Tsirelson's bound for a Bell operator with 4 + 3 observables

Hermitian operators Aᵢ on one system and Bⱼ on another all square to 1. Let E₀ be the least mean of H over all such operators and all states. Does the bound for numbers ±1 still hold?
  (a) H = A₁(2B₁ + B₂) + A₂(2B₁ − 2B₂) + A₃(B₁ − 2B₂ + 2B₃) + A₄(B₁ + B₂ − B₃)
  (b) H = A₁(3B₁ + 2B₂) + A₂(B₁ − B₂) + A₃(B₁ + B₂ − B₃) + A₄(B₁ − 3B₂ − B₃)
  (c) H = A₁(2B₁ + B₂) + A₂(B₁ + 2B₂) + A₃(B₁ − 2B₂ − B₃) + A₄(2B₁ − B₂ − B₃)
  (d) H = A₁(B₁ + B₂) + A₂(B₁ + B₂) + A₃(B₁ − B₂ + B₃) + A₄(B₁ − B₂ − B₃)

Bounds are rounded outwards (lower ones down, upper ones up). Percentages come from the rounded numbers as printed.

(a) Write H = Σ AᵢCᵢ. With numbers ±1, the best A's give −Σ|Cᵢ|, and B₁ = 1 loses nothing. The signs of the B's give Σ|Cᵢ| = 5 for +++, 9 for ++−, 11 for +−+, 7 for +−−. So classically H ≥ −11.

For operators, with braces for anticommutators,
  C₁² = 5 + 2{B₁, B₂}
  C₂² = 8 − 4{B₁, B₂}
  C₃² = 9 − 2{B₁, B₂} + 2{B₁, B₃} − 4{B₂, B₃}
  C₄² = 3 + {B₁, B₂} − {B₁, B₃} − {B₂, B₃}
Weights are chosen roughly in proportion to 1/√⟨Cᵢ²⟩ at a numerical minimum of ⟨H⟩. The anticommutators cancel or fit into squares: W = 2C₁² + C₂² + C₃² + 2C₄² = 33 − 6{B₂, B₃} = 45 − [6(B₂ + B₃)²] ≤ 45. As ⟨AᵢCᵢ⟩² ≤ ⟨Cᵢ²⟩, Cauchy–Schwarz gives ⟨H⟩² ≤ (1/2 + 1 + 1 + 1/2)·45 = 135, and E₀ ≥ −3√15 ≥ −11.6190.

In a singlet, spin components along unit vectors a and b have the mean product −a·b, so an Aᵢ along Cᵢ gives minus its length. With Pauli matrices Z and X, take B₁ = Z, B₂ = −(1/2)Z − (√3/2)X, B₃ = (1/2)Z + (√3/2)X. Then
  C₁ = (3/2)Z − (√3/2)X, of length √3
  C₂ = 3Z + √3 X, of length 2√3
  C₃ = 3Z + 2√3 X, of length √21
  C₄ = −√3 X, of length √3
and ⟨H⟩ = −4√3 − √21 ≤ −11.5107, which breaks the classical bound.

Hence −11.6190 ≤ E₀ ≤ −11.5107, a gap of 21% of the trial state's violation of the classical bound (11.5107 − 11 = 0.5107).

(b) The signs of the B's give Σ|Cᵢ| = 9 for +++, 9 for ++−, 7 for +−+, 9 for +−−. So classically H ≥ −9.

For operators,
  C₁² = 13 + 6{B₁, B₂}
  C₂² = 2 − {B₁, B₂}
  C₃² = 3 + {B₁, B₂} − {B₁, B₃} − {B₂, B₃}
  C₄² = 11 − 3{B₁, B₂} − {B₁, B₃} + 3{B₂, B₃}
Then W = 2C₁² + 6C₂² + 3C₃² + 2C₄² = 69 + 3{B₁, B₂} − 5{B₁, B₃} + 3{B₂, B₃} = 81 − [(1/2)(−3B₁ + 2B₂ − 3B₃)² + (1/2)(B₁ + B₃)²] ≤ 81. So ⟨H⟩² ≤ (1/2 + 1/6 + 1/3 + 1/2)·81 = 243/2, and E₀ ≥ −9√6/2 ≥ −11.0228.

Take B₁ = Z, B₂ = (5/13)Z + (12/13)X, B₃ = −(4/5)Z + (3/5)X. Then
  C₁ = (49/13)Z + (24/13)X, of length √2977/13
  C₂ = (8/13)Z − (12/13)X, of length 4√13/13
  C₃ = (142/65)Z + (21/65)X, of length √20605/65
  C₄ = (42/65)Z − (219/65)X, of length 3√221/13
and ⟨H⟩ ≤ −10.9454, which breaks the classical bound.

Hence −11.0228 ≤ E₀ ≤ −10.9454, a gap of 4.0% of the trial state's violation of the classical bound (10.9454 − 9 = 1.9454).

(c) The signs of the B's give Σ|Cᵢ| = 8 for +++, 8 for ++−, 6 for +−+, 10 for +−−. So classically H ≥ −10.

For operators,
  C₁² = 5 + 2{B₁, B₂}
  C₂² = 5 + 2{B₁, B₂}
  C₃² = 6 − 2{B₁, B₂} − {B₁, B₃} + 2{B₂, B₃}
  C₄² = 6 − 2{B₁, B₂} − 2{B₁, B₃} + {B₂, B₃}
Then W = 3C₁² + 3C₂² + 2C₃² + 2C₄² = 54 + 4{B₁, B₂} − 6{B₁, B₃} + 6{B₂, B₃} = 71 − [(2B₁ − 2B₂ + 3B₃)²] ≤ 71. So ⟨H⟩² ≤ (1/3 + 1/3 + 1/2 + 1/2)·71 = 355/3, and E₀ ≥ −10.8782.

Take B₁ = Z, B₂ = X, B₃ = −(3/5)Z + (4/5)X. Then
  C₁ = 2Z + X, of length √5
  C₂ = Z + 2X, of length √5
  C₃ = (8/5)Z − (14/5)X, of length 2√65/5
  C₄ = (13/5)Z − (9/5)X, of length √10
and ⟨H⟩ = −2√5 − √10 − 2√65/5 ≤ −10.8593, which breaks the classical bound.

Hence −10.8782 ≤ E₀ ≤ −10.8593, a gap of 2.2% of the trial state's violation of the classical bound (10.8593 − 10 = 0.8593).

(d) The signs of the B's give Σ|Cᵢ| = 6 for +++, 6 for ++−, 4 for +−+, 4 for +−−. So classically H ≥ −6.

For operators,
  C₁² = 2 + {B₁, B₂}
  C₂² = 2 + {B₁, B₂}
  C₃² = 3 − {B₁, B₂} + {B₁, B₃} − {B₂, B₃}
  C₄² = 3 − {B₁, B₂} − {B₁, B₃} + {B₂, B₃}
Then W = C₁² + C₂² + C₃² + C₄² = 10. So ⟨H⟩² ≤ (1 + 1 + 1 + 1)·10 = 40, and E₀ ≥ −2√10 ≥ −6.3246.

Take B₁ = Z, B₂ = (5/13)Z + (12/13)X, B₃ = (4/5)Z + (3/5)X. Then
  C₁ = (18/13)Z + (12/13)X, of length 6√13/13
  C₂ = (18/13)Z + (12/13)X, of length 6√13/13
  C₃ = (92/65)Z − (21/65)X, of length √8905/65
  C₄ = −(12/65)Z − (99/65)X, of length 3√1105/65
and ⟨H⟩ ≤ −6.3142, which breaks the classical bound.

Hence −6.3246 ≤ E₀ ≤ −6.3142, a gap of 3.3% of the trial state's violation of the classical bound (6.3142 − 6 = 0.3142).